XY triangle of three spins with a mode that stretches one bond and shortens another

With Pauli matrices X, Y, Z, and no cut-off on the quanta, whose energy is the unit,
H = h + a†a + gV(a + a†), g = 0.6,
h = X₁ + X₂ + X₃ − 0.5(X₁X₂ + Y₁Y₂ + X₁X₃ + Y₁Y₃ + X₂X₃ + Y₂Y₃),
V = −X₁X₃ − Y₁Y₃ + X₂X₃ + Y₂Y₃.
Enclose the lowest energy E.

Bounds are rounded outwards (lower ones down, upper ones up). Gaps come from the printed numbers.

h has the lowest level −4.646. With |A|² = A†A, dropping |a + gV|² leaves h − 0.36V² ≥ −5.792, where
V² = 4 − 2(X₁X₂ + Y₁Y₂ + Z₁Z₃ + Z₂Z₃).
The bound ignores the commutators
C = [h, V] = −2i(Y₁Z₃ + Z₁Y₃ − Y₂Z₃ − Z₂Y₃) − 2i(X₁Y₂Z₃ − Y₁X₂Z₃) − i(X₁Z₂Y₃ − Y₁Z₂X₃ − Z₁X₂Y₃ + Z₁Y₂X₃),
D = [V, C] = −4(X₁ + X₂) − 8X₃ + 4(X₁X₂ + Y₁Y₂ + X₁X₃ + Y₁Y₃ − Z₁Z₃ + X₂X₃ + Y₂Y₃ − Z₂Z₃) + 8Z₁Z₂ − 4(X₁Y₂Y₃ − X₁Z₂Z₃ + Y₁X₂Y₃ − Z₁X₂Z₃) + 8Y₁Y₂X₃,
C†C = 28 − 12(X₁ + X₂) − 2(X₁X₂ + Z₁Z₃ + Z₂Z₃) − 10Y₁Y₂ − 16Z₁Z₂ + 12(X₁X₃ + X₂X₃) + 4(Y₁Y₃ + Y₂Y₃) − 24X₁X₂X₃ − 4(X₁Y₂Y₃ − X₁Z₂Z₃ + Y₁X₂Y₃ − Z₁X₂Z₃) − 16Y₁Y₂X₃ − 8Z₁Z₂X₃.

Eigenstates have ⟨[H, Va]⟩ = ⟨(C − V)a − gV²⟩ = 0. Adding cg times this and its adjoint turns the square into |a + g(1 − c)V − gcC|², and leaves h − g²[(1 + c²)V² − c(1 − c)D + c²C†C]. Its lowest level, a lower bound on E for any c, is at least −5.408 at c = 0.03, −5.210 at 0.05, −4.922 at 0.1, −4.929 at 0.15 and −5.220 at 0.2 (near the best of eleven values tried, 10 ms in all). For c = 0.1 the operator is
h − 0.3636V² + 0.0324D − 0.0036C†C = −1.5552 + 0.9136(X₁ + X₂) + 0.7408X₃ + 0.364X₁X₂ + 0.3928Y₁Y₂ + 0.3168Z₁Z₂ − 0.4136(X₁X₃ + X₂X₃) − 0.3848(Y₁Y₃ + Y₂Y₃) + 0.6048(Z₁Z₃ + Z₂Z₃) + 0.0864X₁X₂X₃ − 0.1152(X₁Y₂Y₃ − X₁Z₂Z₃ + Y₁X₂Y₃ − Z₁X₂Z₃) + 0.3168Y₁Y₂X₃ + 0.0288Z₁Z₂X₃.

The adiabatic bound works with the coordinate q = (a + a†)/2 instead. The zero-point energy of an oscillator of frequency κ gives a†a ≥ (1 − κ²)q² − (1 − κ)/2, and what is left can be minimized at each q. The lowest level of h + 1.2qV is concave in q, so it lies above its chords, and its slope is at most 3.48 in size. At q = 0, ±0.25, …, ±2 it is at least −4.646, −4.678, −4.777, −4.948, −5.203, −5.548, −5.986, −6.509, −7.104. With κ = 0.55 the worst piece is −4.646 − 0.128q + 0.6975q² − 0.225, at q ≈ 0.092, so E ≥ −4.877. A finer and wider grid gives −4.847 at κ = 0.6, and a coherent state at q = 0 gives E ≤ −4.645.

Ritz gives −4.758 with 1 quantum, −4.7812 with 2, −4.78963 with 4 and −4.7902376 with 8. From below, E ≥ x if every 8×8 pivot Fₙ = h + n − x − (n + 1)g²VFₙ₊₁⁻¹V is positive, where a completed square shows Fₙ ≥ n/2 for large n. With that and Ritz at 25 quanta, E is in [−4.7902390, −4.7902389] (50 ms). Relative to the shift from h's level (≈ 0.144) the gaps are 696% (square), 92% (commutator) and 39% (adiabatic).

uncertified means | h | V² | D | C†C
lowest level at c = 0 | −4.31 | 4.11 | 40.36 | 99.13
at c = 0.1 | −4.56 | 3.19 | 36.16 | 102.59
Ritz state, with ⟨a†a⟩ ≈ 0.066 | −4.45 | 2.77 | 31.29 | 103.23

As g varies, with the lower bounds on the left:
g | square | commutator (c) | adiabatic (κ) | E | coherent state
0.15 | −4.700 | −4.660 (0.1) | −4.656 (0.98) | [−4.653, −4.652] | −4.645
0.3 | −4.874 | −4.703 (0.1) | −4.696 (0.9) | [−4.675, −4.674] | −4.645
0.45 | −5.211 | −4.784 (0.1) | −4.746 (0.8) | [−4.717, −4.716] | −4.645
0.6 | −5.792 | −4.922 (0.1) | −4.847 (0.6) | [−4.791, −4.790] | −4.645
0.9 | −8.134 | −6.591 (0.05) | −7.011 (0.05) | [−6.521, −6.520] | −6.517
1.2 | −12.443 | −11.570 (0.03) | −12.042 (0) | [−11.543, −11.542] | −11.541